A donor in a parabolic dot

The confinement has ω_x = 0.1, ω_y = 0.5 and ω_z = 1. In effective atomic units and without spin, H = ½p² + 0.005x² + 0.125y² + ½z² − 1/r. Enclose E, the lowest level with odd parity under x → −x, odd parity under y → −y and odd parity under z → −z, in the 3D continuum.

Bounds, including intermediate ones, are rounded outwards (lower ones down, upper ones up). Gaps and percentages come from the printed numbers.

Expanded, H = H₀ − 1/r with H₀ = ½p² + 0.005x² + 0.125y² + ½z². Its normal modes have Ω = 0.1 along x, with one quantum of 0.1 for the odd parity; Ω = 0.5 along y, with one quantum of 0.5 for the odd parity; Ω = 1 along z, with one quantum of 1 for the odd parity. So its spectrum in the sector starts at E₀ = 2.4.

Dropping the harmonic terms leaves the Coulomb level n = 4, so E ≥ −1/32. Giving 0.075p² to the attraction puts its level n = 4 at −0.03125/0.15. Then H₀ − 0.075p² starts at 2.4·√0.85 ≥ 2.2126. Together, E ≥ 2.0042. From above, the trial function r³ e^(−λr) with nℓ, abs(m) = 4f, 2 has ⟨H⟩ = 0.5λ² − 0.25λ + 4.725/λ², and λ = 1.8 gives E ≤ 2.6284.

To prove E ≥ ε, show that H − ε has no negative eigenvalue. For a share t of the kinetic energy, write H − ε = [t(p² + λ²)/2 − 1/r] + W. The bracket is diagonal in the Sturmians, which are Coulomb functions with the common exponent λ and ⟨1/r⟩ = 1. Its entries are tλn − 1, with n = radial nodes + ℓ + 1, so only the first few are negative. If W ≥ 0, then W ≥ WP(PWP)⁻¹PW for any projector P (Aronszajn), and with P on a few Sturmians that leaves a finite matrix. For one function φ, with w = ⟨s, Wφ⟩ on each Sturmian s, the determinant changes sign, so that one negative eigenvalue is lifted, if ⟨φ, Wφ⟩ + Σw²/(tλn − 1) < 0. Sturmians left out of a table have w = 0.

Take t = 0.11, λ = 2 and ε = 2.044. Then H₀ − 0.055p² starts at 2.4·√0.89 ≥ 2.2641. That is at least ε + tλ²/2 = 2.264, so W ≥ 0. For the single Sturmian φ with nℓ, abs(m) = 4f, 2,
  Wφ = [7.12/r − 4.044 + 0.005x² + 0.125y² + ½z²]φ.
The table has each operator's element between s and φ at λ = 1. By scaling, w is their sum with the weights −4.044/2 = −2.022, 0.005/2³ = 0.000625, 0.125/2³ = 0.015625 and 0.5/2³ = 0.0625, plus 7.12 for s = φ.
s (nℓ, abs(m)) | overlap | x² | y² | z² | w | tλn − 1 | w²/(tλn − 1)
4f, 2 | 4 | 30 | 30 | 30 | 1.395 | −0.12 | −16.22
5f, 2 | −√2 | −45√2/2 | −45√2/2 | −45√2/2 | 0.3537 | 0.1 | 1.251
6f, 2 | 0 | 15 | 15 | 15 | 1.181 | 0.32 | 4.359
6h, 4 | 0 | 6√15 | −6√15 | 0 | −0.3486 | 0.32 | 0.3798
6h, 2 | 0 | −6√5 | −6√5 | 12√5 | 1.459 | 0.32 | 6.652
7f, 2 | 0 | −√30/2 | −√30/2 | −√30/2 | −0.2157 | 0.54 | 0.08616
7h, 4 | 0 | −3√5 | 3√5 | 0 | 0.1006 | 0.54 | 0.01874
7h, 2 | 0 | √15 | √15 | −2√15 | −0.4212 | 0.54 | 0.3285
The last column and ⟨φ, Wφ⟩ = 1.395 add up to −1.7 < 0. That lifts the bracket's only negative entry, so E ≥ 2.044.

Now P takes all Sturmians with n ≤ N. The upper bound is Rayleigh–Ritz's in the same shells, with its own λ, and both are checked in interval arithmetic.
N | functions | λ | t | lower | upper | gap/binding | seconds, given λ
4 | 1 | 2 | 0.11 | 2.044 | 2.63 | 2.0 | 0.01
5 | 2 | 2.6 | 0.077 | 2.045 | 2.53 | 1.7 | 0.01
6 | 5 | 2.1 | 0.095 | 2.073 | 2.27 | 0.67 | 0.01
8 | 14 | 2.5 | 0.072 | 2.086 | 2.165 | 0.27 | 0.01
10 | 30 | 2.5 | 0.069 | 2.0988 | 2.130 | 0.11 | 0.01
13 | 70 | 2.5 | 0.068 | 2.1043 | 2.1138 | 0.032 | 0.02
17 | 168 | 2.5 | 0.0676 | 2.10610 | 2.10731 | 0.0041 | 0.1
23 | 440 | 3 | 0.05136 | 2.106420 | 2.106460 | 1.4e-4 | 2
The binding energy obeys 0.293540 ≤ E₀ − E ≤ 0.293580, and relative gaps use its lower end. The earlier lower bounds fall short of the best upper one by 728% (free atom), 35% (shared kinetic energy) and 21% (one-function projection). For a host like ZnSe (mass 0.16, permittivity 9) the energy unit is 53.8 meV, so this level lies about 15.8 meV below E₀.

Keeping only the lowest angular momenta, at N = 17 and the same λ, with t searched afresh:
max ℓ | its weight in ψ at N = 23 (uncertified) | lower | upper
3 | 0.5848 | 2.051 | 2.50
5 | 0.2798 | 2.082 | 2.24
7 | 0.0954 | 2.095 | 2.155
9 | 0.0288 | 2.1022 | 2.125
11 | 0.0082 | 2.1047 | 2.1134

The best Ritz function's moments (uncertified), with the first trial's in brackets, are ⟨1/r⟩ ≈ 0.322 (0.450), ⟨x²⟩ ≈ 8.64 (2.31), ⟨y²⟩ ≈ 2.83 (2.31) and ⟨z²⟩ ≈ 1.47 (2.31).

Other levels, bounded the same way:
sector | level | lower | upper | level − E ≥ | ≤
even in x, even in y, even in z | 1 | −0.16942 | −0.16940 | −2.27588 | −2.27582
even in x, even in y, odd in z | 1 | 1.19948 | 1.19949 | −0.90698 | −0.90693
odd in x, even in y, even in z | 1 | 0.50631 | 0.50633 | −1.60015 | −1.60009

Varying a factor on the confining frequencies:
factor | E₀ | binding at least | at most
0.3 | 0.72 | 0.17300 | 0.17302
0.7 | 1.68 | 0.25015 | 0.25022
1 | 2.4 | 0.29354 | 0.29358
1.4 | 3.36 | 0.34193 | 0.34222